Slicing a valley into transverse oscillators

(a) A particle in two dimensions has H = −∇² + V with V = x⁴/2 + 2x³ + (x⁴/2 + 2)²y² (ħ²/2m = 1). E₀ is its lowest energy. Bound E₀ from below by solving for y at fixed x, and from above by a trial state.
(b) As in (a), with V = x⁴/2 + 2x³ + (x⁴ + 2)²y².
(c) As in (a), with V = x⁴/2 + 2x³ + (4x⁴ + 2)²y².

Bounds are rounded outwards (lower ones down, upper ones up). Gaps and percentages come from the rounded numbers as printed.

(a) At fixed x the y oscillator has energy at least x⁴/2 + 2. So E₀ is at least the lowest level of a particle on the line, for which now V = x⁴ + 2x³ + 2. For real W(x), integrating ‖ψ′ + Wψ‖² by parts gives H = A†A + U, with A = d/dx + W and U = V + W′ − W². As A†A ≥ 0, E₀ ≥ inf U, and a number lies under U if the difference can be written with no negative term.

With W = ax², U = (1 − a²)x⁴ + 2x³ + 2ax + 2, and inf U is largest near a = −0.266. For W = −x²/4,
  W′ = −x/2 and W² = x⁴/16
  U = 15x⁴/16 + 2x³ − x/2 + 2
  U − 5/8 = 15x⁴/16 + 2x³ − x/2 + 11/8 = (15/16)(x² + 16x/15 − 7/10)² + (59/240)(x + 108/59)² + 347/3776 ≥ 0
so E₀ ≥ 5/8 > 0.62.

With W = bx² + a, U = (1 − b²)x⁴ + 2x³ − 2abx² + 2bx + 2 − a², and inf U is largest near a = 0.590 and b = −0.462. For W = 3/5 − 2x²/5,
  W′ = −4x/5 and W² = 4x⁴/25 − 12x²/25 + 9/25
  U = 21x⁴/25 + 2x³ + 12x²/25 − 4x/5 + 41/25
  U − 109/80 = 21x⁴/25 + 2x³ + 12x²/25 − 4x/5 + 111/400 = (x + 3/2)²[(21/25)(x − 13/42)² + 3/70] + 2x²/75 ≥ 0
so E₀ ≥ 109/80 > 1.36.

Upper bound, in the plane. Under ψ², let x and y be independent Gaussians with variances α and β, and means x₀ and 0. The Gaussian has ⟨H⟩ = 1/(4α) + 1/(4β) + x₀⁴/2 + 2x₀³ + 3x₀²α + 6x₀α + 3α²/2 + β(x₀⁸/4 + 7x₀⁶α + 105x₀⁴α²/2 + 105x₀²α³ + 2x₀⁴ + 105α⁴/4 + 12x₀²α + 6α² + 4), and α = 1/3, β = 1/6 and x₀ = −2/3 give E₀ ≤ 3/4 + 3/2 − 197/162 + 269233/157464 < 2.75.

So 1.36 ≤ E₀ ≤ 2.75, a gap of 8.9% of the zero-point energy (15.6). Numerically (uncertified) E₀ ≈ 2.078. On the same scale the lower bounds 0.62 and 1.36 miss it by 9.3% and 4.6%, and the upper by 4.3%. The problem on the line has its level near 1.974, so slicing causes 14% of the best lower bound's miss.

(b) At fixed x the y oscillator has energy at least x⁴ + 2. So E₀ is at least the lowest level of a particle on the line, for which now V = 3x⁴/2 + 2x³ + 2.

With W = ax², U = (3/2 − a²)x⁴ + 2x³ + 2ax + 2, and inf U is largest near a = −0.240. For W = −x²/4,
  W′ = −x/2 and W² = x⁴/16
  U = 23x⁴/16 + 2x³ − x/2 + 2
  U − 15/8 = 23x⁴/16 + 2x³ − x/2 + 1/8 = (23/16)(x² + 16x/23 − 1/4)² + 17x²/736 + 9/256 ≥ 0
so E₀ ≥ 15/8 > 1.87.

With W = bx + a, U = 3x⁴/2 + 2x³ − b²x² − 2abx − a² + b + 2, and inf U is largest near a = 0.548 and b = 0.918. For W = x + 1/2,
  W′ = 1 and W² = x² + x + 1/4
  U = 3x⁴/2 + 2x³ − x² − x + 11/4
  U − 17/8 = 3x⁴/2 + 2x³ − x² − x + 5/8 = (3/2)(x² + 2x/3 − 7/12)² + (1/12)(x + 1)² + 1/32 ≥ 0
so E₀ ≥ 17/8 > 2.12.

Upper bound, in the plane. The Gaussian has ⟨H⟩ = 1/(4α) + 1/(4β) + x₀⁴/2 + 2x₀³ + 3x₀²α + 6x₀α + 3α²/2 + β(x₀⁸ + 28x₀⁶α + 210x₀⁴α² + 420x₀²α³ + 4x₀⁴ + 105α⁴ + 24x₀²α + 12α² + 4), and α = 1/4, β = 1/4 and x₀ = −1/4 give E₀ ≤ 1 + 1 − 135/512 + 394129/262144 < 3.24.

So 2.12 ≤ E₀ ≤ 3.24, a gap of 6.8% of the zero-point energy (16.4). Numerically (uncertified) E₀ ≈ 2.862. On the same scale the lower bounds 1.87 and 2.12 miss it by 6.0% and 4.5%, and the upper by 2.3%. The problem on the line has its level near 2.788, so slicing causes 10% of the best lower bound's miss.

(c) At fixed x the y oscillator has energy at least 4x⁴ + 2. So E₀ is at least the lowest level of a particle on the line, for which now V = 9x⁴/2 + 2x³ + 2.

With W = ax, U = 9x⁴/2 + 2x³ − a²x² + a + 2, and inf U is largest near a = 1.28. For W = x,
  W′ = 1 and W² = x²
  U = 9x⁴/2 + 2x³ − x² + 3
  U − 111/40 = 9x⁴/2 + 2x³ − x² + 9/40 = (9/2)(x² + 2x/9 − 1/6)² + (5/18)(x + 3/5)² ≥ 0
so E₀ ≥ 111/40 > 2.77.

With W = bx + a, U = 9x⁴/2 + 2x³ − b²x² − 2abx − a² + b + 2, and inf U is largest near a = 0.191 and b = 1.58. For W = 4x/3 + 1/6,
  W′ = 4/3 and W² = 16x²/9 + 4x/9 + 1/36
  U = 9x⁴/2 + 2x³ − 16x²/9 − 4x/9 + 119/36
  U − 3 = 9x⁴/2 + 2x³ − 16x²/9 − 4x/9 + 11/36 = (9/2)(x² + 2x/9 − 1/4)² + (1/4)(x + 1/9)² + 55/2592 ≥ 0
so E₀ ≥ 3.

Upper bound, in the plane. The Gaussian has ⟨H⟩ = 1/(4α) + 1/(4β) + x₀⁴/2 + 2x₀³ + 3x₀²α + 6x₀α + 3α²/2 + β(16x₀⁸ + 448x₀⁶α + 3360x₀⁴α² + 6720x₀²α³ + 16x₀⁴ + 1680α⁴ + 96x₀²α + 48α² + 4), and α = 1/6, β = 1/6 and x₀ = 0 give E₀ ≤ 3/2 + 3/2 + 1/24 + 179/162 = 2687/648 < 4.15.

So 3.00 ≤ E₀ ≤ 4.15, a gap of 6.6% of the zero-point energy (17.3). Numerically (uncertified) E₀ ≈ 3.774. On the same scale the lower bounds 2.77 and 3.00 miss it by 5.8% and 4.5%, and the upper by 2.2%. The problem on the line has its level near 3.674, so slicing causes 13% of the best lower bound's miss.